A waveguide of width 2 with three bulges

x | 0 | 4 | 6 | 9 | 11 | 13 | 14 | 18 | 22 | 28 | 30
ceiling | 2 | 3 | 3 | 2 | 1 | 3 | 2 | 4 | 1 | 1 | 2
floor | 0 | 0 | 0 | 0 | 0 | 0 | 0 | 0 | 0 | 0 | 0

Two hard walls run straight between these heights, and level beyond them. Bound the eigenvalues λₙ of −∇² below the continuum.

Bounds are rounded outwards (lower ones down, upper ones up), and all levels with the potential V are rounded down. Gaps and percentages come from the printed numbers, and those over 300% keep two significant digits.

The continuum's edge is π²/4 = 2.467401. A cross-section of width w costs at least V = π²/w², so the lowest level of −f″ + Vf is a lower bound. Trial states f(x) times the local transverse ground state instead see W = V + (π²(a² + ab + b²)/3 + (a − b)²/4)/w², where a and b are the floor's and ceiling's slopes. So every level of −f″ + Wf is an upper bound (Born–Huang).

x | w | a, b | Ww²
0 to 4 | 2 to 3 | 0, 1/4 | 49π²/48 + 1/64 = 10.09
4 to 6 | 3 | 0, 0 | π² = 9.870
6 to 9 | 3 to 2 | 0, −1/3 | 28π²/27 + 1/36 = 10.26
9 to 11 | 2 to 1 | 0, −1/2 | 13π²/12 + 1/16 = 10.75
11 to 13 | 1 to 3 | 0, 1 | 4π²/3 + 1/4 = 13.41
13 to 14 | 3 to 2 | 0, −1 | 4π²/3 + 1/4 = 13.41
14 to 18 | 2 to 4 | 0, 1/2 | 13π²/12 + 1/16 = 10.75
18 to 22 | 4 to 1 | 0, −3/4 | 19π²/16 + 9/64 = 11.86
22 to 28 | 1 | 0, 0 | π² = 9.870
28 to 30 | 1 to 2 | 0, 1/2 | 13π²/12 + 1/16 = 10.75

At the energy edge − κ², the solution that decays on the left starts with f′/f = κ. By Sturm, a level lies lower exactly if f has a node or ends with f′/f < −κ. In unit steps, integrate with each step's least V at κ = 1.3, and with its largest W at κ = 1. The integration carries unrounded values.

to x | w there | least V | f′/f | largest W | f′/f
1 | 9/4 | 1.950 | 1.106 | 2.523 | 1.024
2 | 5/2 | 1.579 | 0.927 | 1.993 | 0.786
3 | 11/4 | 1.305 | 0.769 | 1.615 | 0.529
4 | 3 | 1.097 | 0.624 | 1.334 | 0.251
5 | 3 | 1.097 | 0.583 | 1.097 | −0.135
6 | 3 | 1.097 | 0.571 | 1.097 | −0.662
7 | 8/3 | 1.097 | 0.567 | 1.443 | −2.061
8 | 7/3 | 1.388 | 0.731 | 1.885 | node
9 | 2 | 1.813 | 0.975 | 2.566 | –
10 | 3/2 | 2.467 | 1.273 | 4.780 | –
11 | 1 | 4.386 | 1.883 | 10.755 | –
12 | 2 | 2.467 | 1.336 | 13.409 | –
13 | 3 | 1.097 | 0.735 | 3.352 | –
14 | 2 | 1.097 | 0.615 | 3.352 | –
15 | 5/2 | 1.579 | 0.842 | 2.689 | –
16 | 3 | 1.097 | 0.642 | 1.721 | –
17 | 7/2 | 0.806 | 0.409 | 1.195 | –
18 | 4 | 0.617 | 0.167 | 0.878 | –
19 | 13/4 | 0.617 | −0.002 | 1.123 | –
20 | 5/2 | 0.934 | 0.147 | 1.898 | –
21 | 7/4 | 1.579 | 0.704 | 3.873 | –
22 | 1 | 3.223 | 1.513 | 11.861 | –
23 | 1 | 9.870 | 3.011 | 9.870 | –
24 | 1 | 9.870 | 3.015 | 9.870 | –
25 | 1 | 9.870 | 3.015 | 9.870 | –
26 | 1 | 9.870 | 3.015 | 9.870 | –
27 | 1 | 9.870 | 3.015 | 9.870 | –
28 | 1 | 9.870 | 3.015 | 9.870 | –
29 | 3/2 | 4.386 | 1.919 | 10.755 | –
30 | 2 | 2.467 | 1.338 | 4.780 | –

The first ends above −1.3 with no node, so no level is below 0.7774. The second has a node, so λ₁ ≤ 1.468. These and finer steps give these levels, where with V only the first is a bound:

step | levels with V | with W
1 | 0.9334, 1.271, 1.472, 1.707, 1.834, 2.196 | 1.405, 1.424, 2.053, 2.367
1/4 | 1.028, 1.311, 1.709, 1.806, 2.109, 2.310 | 1.228, 1.364, 1.922, 2.076, 2.4262
1/32 | 1.061, 1.325, 1.782, 1.838, 2.218, 2.345 | 1.187, 1.349, 1.888, 2.002, 2.3933

Cutting off a lead 1.5 widths down with a Robin wall of coefficient κ leaves a tail that costs at least its threshold minus κ². So λₙ is at least the smaller of that and the cut region's n-th level, which finite elements bound by Lehmann–Goerisch. The same functions, with tails that decay at the rate κ, give upper bounds. Binding is the edge minus the upper bound.

n | κ | lower | upper | binding/edge | gap/binding
1 | 1.15 | 1.14382 | 1.14383 | 53.6% | 0.00076%
2 | 1.06 | 1.34304 | 1.34305 | 45.6% | 0.00089%
3 | 0.7681 | 1.87724 | 1.87725 | 23.9% | 0.0017%
4 | 0.7354 | 1.92645 | 1.92646 | 21.9% | 0.0018%
5 | 0.297 | 2.37916 | 2.37917 | 3.58% | 0.011%
6 | 0.1628 | 2.44084 | 2.44087 | 1.08% | 0.11%

Neumann cuts at x = 0 and 30 leave level 7 at or above 2.899, so exactly six levels lie below the edge. Of the binding energies of the first six, in steps of 1/32, V gives 106%, 102%, 116%, 116%, 283% and 460%, and W gives 97%, 99%, 98%, 86%, 84% and nothing.